Ground-state conditions on ⟨Z⟩ for the spin-1/2 XY model in a field on a bond-depleted simple cubic lattice, J = (1, 1, 1), h = 1

Spins 1/2 with Pauli matrices X, Y, Z sit on an infinite simple cubic lattice with 1/3 of its bonds removed. Its 3D cell has four sites (A1, A2, B1, B2), and B1(−1,0,1) is B1 shifted by (−1,0,1) cells. Each cell's eight bonds form three symmetry classes:
class 1, J₁ = 1: A1–B1, A1–B1(−1,0,1), A2–B2, A2–B2(1,0,−1) (making chains)
class 2, J₂ = 1: A1–B2(0,1,0), A2–B1 (making dimers)
class 3, J₃ = 1: A1–A2(−1,0,0), A1–A2(−1,1,0) (making chains)
H = Σ J (XᵢXⱼ + YᵢYⱼ) − h Σ Zᵢ counts each bond once, with h = 1. Bound m(B), the mean of ⟨Z⟩ over the B sites, from both sides, for every periodic state that has the least energy per site, e.

Bounds and ranges are rounded outwards (lower ends down, upper ends up), and a tiny safety margin can shift even round values. Widths and percentages come from the printed numbers.

Let t₁, t₂, t₃ be the means of ⟨XX + YY⟩ over each class and m(A), m(B) those of ⟨Z⟩ over each letter's sites. Then e = t₁ + 0.5 t₂ + 0.5 t₃ − 0.5 m(A) − 0.5 m(B). Averaged over spin rotations about z, a bond has ⟨XX⟩ = ⟨YY⟩ = t/2. A ground state is stationary, ⟨[H, O]⟩ = 0 for any local O. It is also stable, ⟨P†[H, P]⟩ ≥ 0, as no local operator P can lower its energy (Bratteli–Kishimoto–Robinson). Both conditions are linear in the state, so they survive averaging over symmetries.

Call B1 site 0 and its neighbours A1, A1(1,0,−1), A2 sites 1 to 3. Then
  [H, X₀]/2i = −Y₀ − Z₀Y₁ − Z₀Y₂ − Z₀Y₃
  [H, Y₀]/2i = X₀ + Z₀X₁ + Z₀X₂ + Z₀X₃
For P = aX₀ + ibY₀, stability reads a²(m(B) − t₁ − 0.5 t₂) + 2ab(−1) + b²(m(B) − t₁ − 0.5 t₂) ≥ 0 for all real a and b. In particular a = ±b gives 2m(B) − 2t₁ − t₂ − 2 ≥ 0 and 2m(B) − 2t₁ − t₂ + 2 ≥ 0.
Stationarity of Y₀X₁, with equivalent strings merged and B1(−1,0,1) as site 4, B2(0,1,0) as site 5, A2(−1,0,0) as site 6 and A2(−1,1,0) as site 7, is
  m(B) − m(A) − ⟨Y₀Z₁Y₄⟩ − ⟨Y₀Z₁Y₅⟩ − ⟨Y₀Z₁Y₆⟩ − ⟨Y₀Z₁Y₇⟩ + ⟨Z₀X₁X₂⟩ + ⟨Z₀X₁X₃⟩ = 0.

Any state bounds e from above. These repeat a unit along the given cell vectors, perhaps with commuting or disjoint gates on top, so that interval arithmetic can evaluate them on the infinite lattice.
optimized unit | repeated by | e ≤
eight unentangled spins | (1,0,1) (1,0,−1) (0,1,0) | −2.1324
eight spins with 16 commuting gates exp(−iθSᶻSᶻ), one a bond, in local axes | (1,0,1) (1,0,−1) (0,1,0) | −2.2641
one 16-site cluster | (1,1,−1) (1,0,1) (1,−1,−1) | −2.2182
one 16-site cluster joined by four 4-site gates | (1,1,−1) (1,0,1) (1,−1,−1) | −2.2617

The matrix ⟨P†Q⟩ over any list of operators is positive semidefinite in every state. A ground state averaged over symmetries keeps its energy, so entries can be equated under translations and 4 point operations, and many vanish or coincide by spin symmetries and time reversal. Optimizing over the remaining entries, or moments, is a semidefinite program, whose dual certificate is verified in interval arithmetic. Lists are centred on A1 and B1, with 1 included, and reach is the sum of an operator's sites' distances from the centre, in bonds. This positivity uses X, Y, Z to reach 3 (150+132); H's own bond strings to reach 3 (38+30); other Pauli strings on bonds to reach 1 (35+21). Stability uses X, Y, Z to reach 1 (18+12); bond strings to reach 1 (45+27). The equations come from those short products O of two listed operators whose commutator needs no new moment. Each row minimizes and maximizes m(B), and also e where no trial energy is assumed.
row | constraints | moments | equations | m(B) | width, of the possible 2 | e | seconds for m(B)
1 | positivity, and e at most the unentangled state's | 1232 | 0 | −0.289 to 0.769 | 53% | ≥ −2.3901 | 2
2 | positivity, and e at most the best trial state's | 1232 | 0 | −0.111 to 0.650 | 38% | ≥ −2.3901 | 3
3 | positivity and stationarity, with no trial state | 1232 | 28 | −1.000 to 1.000 | 100% | −2.3887 to 2.3887 | 3
4 | row 3, and stability for P on one site | 1232 | 28 | −0.505 to 1.000 | 75% | −2.3887 to −0.9999 | 2
5 | row 3, and stability for sums of one-site operators | 1232 | 28 | −0.429 to 1.000 | 71% | −2.3887 to −0.9999 | 2
6 | row 5, with bond strings in those sums | 1430 | 51 | −0.351 to 0.980 | 67% | −2.3887 to −1.0001 | 5
7 | row 6 without stationarity | 1430 | 0 | −0.352 to 0.984 | 67% | −2.3901 to −1.0001 | 4
8 | row 6, and e at most the best trial state's | 1430 | 51 | 0.017 to 0.576 | 28% | ≥ −2.3887 | 4
9 | row 8 with longer lists | 3224 | 211 | 0.099 to 0.481 | 19% | ≥ −2.3678 | 44

Row 9 takes other Pauli strings on bonds to reach 3 (133+105) for positivity and X, Y, Z to reach 2 (60+48) for stability. The trial energy alone (row 2) leaves a window of 0.761, stability and stationarity alone (row 6) leave 1.331, and together (row 8) they leave 0.559. With no wavefunction at all, the conditions prove e ≤ −1.0001, which is weaker than even the unentangled state.

The rows' certificates aren't printed. Row 9 gives the best lower bound on e, and a trial state the best upper one. So −2.3678 ≤ e ≤ −2.2641, which is 0.1317 to 0.2354 below the unentangled state's −2.1324. Diagonalizing 16 sites with periods (1,1,−1) (1,0,1) (1,−1,−1) gives an uncertified −2.3507.
The result is 0.099 ≤ m(B) ≤ 0.481, from row 9. The unentangled state has 0.322, and the best trial state has 0.296. Row 8 also bounds other symmetry-averaged means:
mean | proved range
t₁ | −1.267 to −0.812
t₂ | −1.410 to −0.676
t₃ | −1.252 to −0.674
XX on A1–A2 (2 steps apart) | 0.192 to 0.577
XX on A1–A1(0,1,0) (2 steps apart) | 0.075 to 0.655
XX on A1–B2 (3 steps apart) | −0.657 to −0.160

At other fields, row 6 needs no trial state to give:
h | m(B) | e | width of e's range, relative to its lower end
0.25 | −0.861 to 0.932 | −2.2782 to −0.5671 | 75%
0.5 | −0.717 to 0.953 | −2.3009 to −0.6560 | 71%
0.75 | −0.559 to 0.969 | −2.3379 to −0.8019 | 66%
1.25 | −0.153 to 0.986 | −2.4529 to −1.2499 | 49%
1.5 | 0.004 to 0.989 | −2.5300 to −1.4999 | 41%
2 | 0.246 to 0.996 | −2.7222 to −1.9999 | 27%